Bose–Hubbard model on the honeycomb bilayer at filling 2

Each site of the infinite honeycomb bilayer (one layer directly above the other) holds any number of bosons, n = b†b. A site has 3 in-plane bonds and 1 interlayer bond.
H = −Σ_in-plane K_ij − 2 Σ_interlayer K_ij + Σ u_i, with K_ij = b_i†b_j + h.c. and u = 4n(n − 1).
Bound e, the lowest energy per site at mean density ⟨n⟩ = 2.

Bounds and percentage ranges are rounded outwards (lower ends down, upper ends up). Gaps and other percentages come from the printed numbers.

Anderson's bound writes H as a sum of overlapping cluster Hamiltonians h, each at least its lowest level. A chemical potential handles the density: replacing u by v = u − 6n shifts e by −12. Each h conserves N = Σ n, so small N can be diagonalized (levels at or near the minimum are rounded down, to certified floors). For the tail of large N, h is bounded by a sum of one-site floors, since ±K_ij ≤ n_i + n_j.
An in-plane bond has h = −K₁₂ + 0.2(v₁ + v₂). On |2, 2⟩, |3, 1⟩, |4, 0⟩ (symmetrized) it is [−1.6, −2√3, 0; −2√3, 0, −2; 0, −2, 4.8]. For N = 0…5 the lowest levels are 0, −2.2, −3.754, −4.524, −4.5277, −3.746. For whole n the floor is 0.8n² − 3n ≥ n − 4.8 on each end, so h ≥ N − 9.6, which is at least −3.6 from N = 6 on.
An interlayer bond has 2 times the h of an in-plane bond.
So e ≥ 12 + 3/2 × (−4.5277) + 1/2 × (−9.0554) ≥ 0.680.

For the star of bonds around a site, let h be 0.6u − 5.2n at the centre, plus the mean of 0.23u − 1.39n − 1.5K over its 3 in-plane neighbours, plus 0.17u − 1.23n − K for its interlayer neighbour. For N = 0…13 the lowest levels are 0, −5.577, −8.099, −9.828, −11.074, −12.05, −12.815, −13.385, −13.762, −13.954, −13.9627, −13.791, −13.439, −12.91, and none is below −12.204 from there to N = 16. For whole n the floor is 2.4n² − 10.1n ≥ n − 12.6 on the centre, (23/75)n² − 1.27n ≥ n − 313/75 on each of 3 tips and 0.68n² − 2.91n ≥ n − 5.61 on one tip, so h ≥ N − 30.73, which is at least −13.73 from N = 17 on. The stars add up to H with u replaced by u − 7.82n, so e ≥ 15.64 − 13.9627 ≥ 1.677.

Trial states bound e from above. The best Gutzwiller product of one-site states that was found has probabilities P(0), P(1), … ≈ 0.020, 0.249, 0.480, 0.217, 0.032, 0.002, <0.001, … with |⟨b⟩| = 1.30. From its unrounded amplitudes, on-site energy 10.7783 and hopping −8.5126 give e ≤ 2.266. Products of clusters of 2 sites, holding all the interlayer bonds, give 2.160. Those of 4 sites, holding 1/3 of the in-plane bonds and all the interlayer bonds, give 2.124.

In the table, a cluster's bonds first have equal weights within a class, each with its share of its ends. Then each u, n and bond gets its own weight. The chemical potential is optimized for every entry. Sectors up to the listed N are certified one by one, on symmetric states, which hold the lowest level by Perron–Frobenius. Gaps from the reweighted bounds to 2.124 are relative to T = 8.56, the size of the hopping energy in the cluster product.
clusters | sites | N ≤ | states in the largest sector | e ≥ (equal) | e ≥ (reweighted) | gap | seconds
bonds | 2, 2 | 24 | 13 | 0.680 | 0.680 | 17% | 0.2
4-rings | 4 | 12 | 119 | 1.470 | 1.470 | 7.6% | 0.1
stars | 5 | 19 | 1914 | 1.658 | 1.678 | 5.2% | 2
two 4-rings on one bond | 6 | 18 | 8536 | 1.694 | 1.730 | 4.6% | 2

Once averaged over the lattice's symmetries, a state has the same ⟨n⟩, ⟨u⟩ and ⟨K⟩ throughout each class, and reweighting exploits that. The optimum of the equally weighted two 4-rings on one bond has these uncertified averages:
part | averages | its best share of the class's u or K
α: 4 sites of degree 2 | ⟨n⟩ = 2.00, ⟨u⟩ = 10.41 | 0.32
β: 2 sites of degree 3 | ⟨n⟩ = 2.00, ⟨u⟩ = 10.55 | 0.68
4 in-plane bonds α–β | ⟨K⟩ = 3.51 | 1.00
2 interlayer bonds α–α | ⟨K⟩ = 3.54 | 0.20
1 interlayer bond β–β | ⟨K⟩ = 3.47 | 0.80
After reweighting, ⟨u⟩ = 10.49 on sites, ⟨K⟩ = 3.50 on in-plane bonds and ⟨K⟩ = 3.52 on interlayer bonds. Leaving the weights of n, of u or of the bonds unoptimized gives 1.702, 1.697 or 1.696. With all weights free, also making equivalent sites agree on every P(n) up to n = 5 adds nothing visible. At the reweighted optimum (1.730) the 6-site cluster has N = 12, and P(n) ≈ 0.016, 0.236, 0.507, 0.215, 0.025, 0.001, <0.001, … on a site of degree 3, against 0.018, 0.245, 0.488, 0.217, 0.030, 0.002, <0.001, … in the cluster product. Thus 1.730 ≤ e ≤ 2.124, and the Gutzwiller bound is too high by 1.6% to 6.3% of T.

With the hopping scaled by s, using reweighted stars:
s | e ≥ | Gutzwiller e ≤ | its largest |⟨b⟩|
1/4 | 7.468 | 7.775 | 0.92
1/2 | 5.838 | 6.253 | 1.20
3/4 | 3.830 | 4.340 | 1.27
5/4 | −0.556 | 0.098 | 1.33
3/2 | −2.843 | −2.134 | 1.34
2 | −7.519 | −6.721 | 1.36
As e is concave in s, the true hopping energy at s = 1 is at least (−7.519 − 2.124)/1 = −9.643 and at most (2.124 − 5.838)/0.5 = −7.428.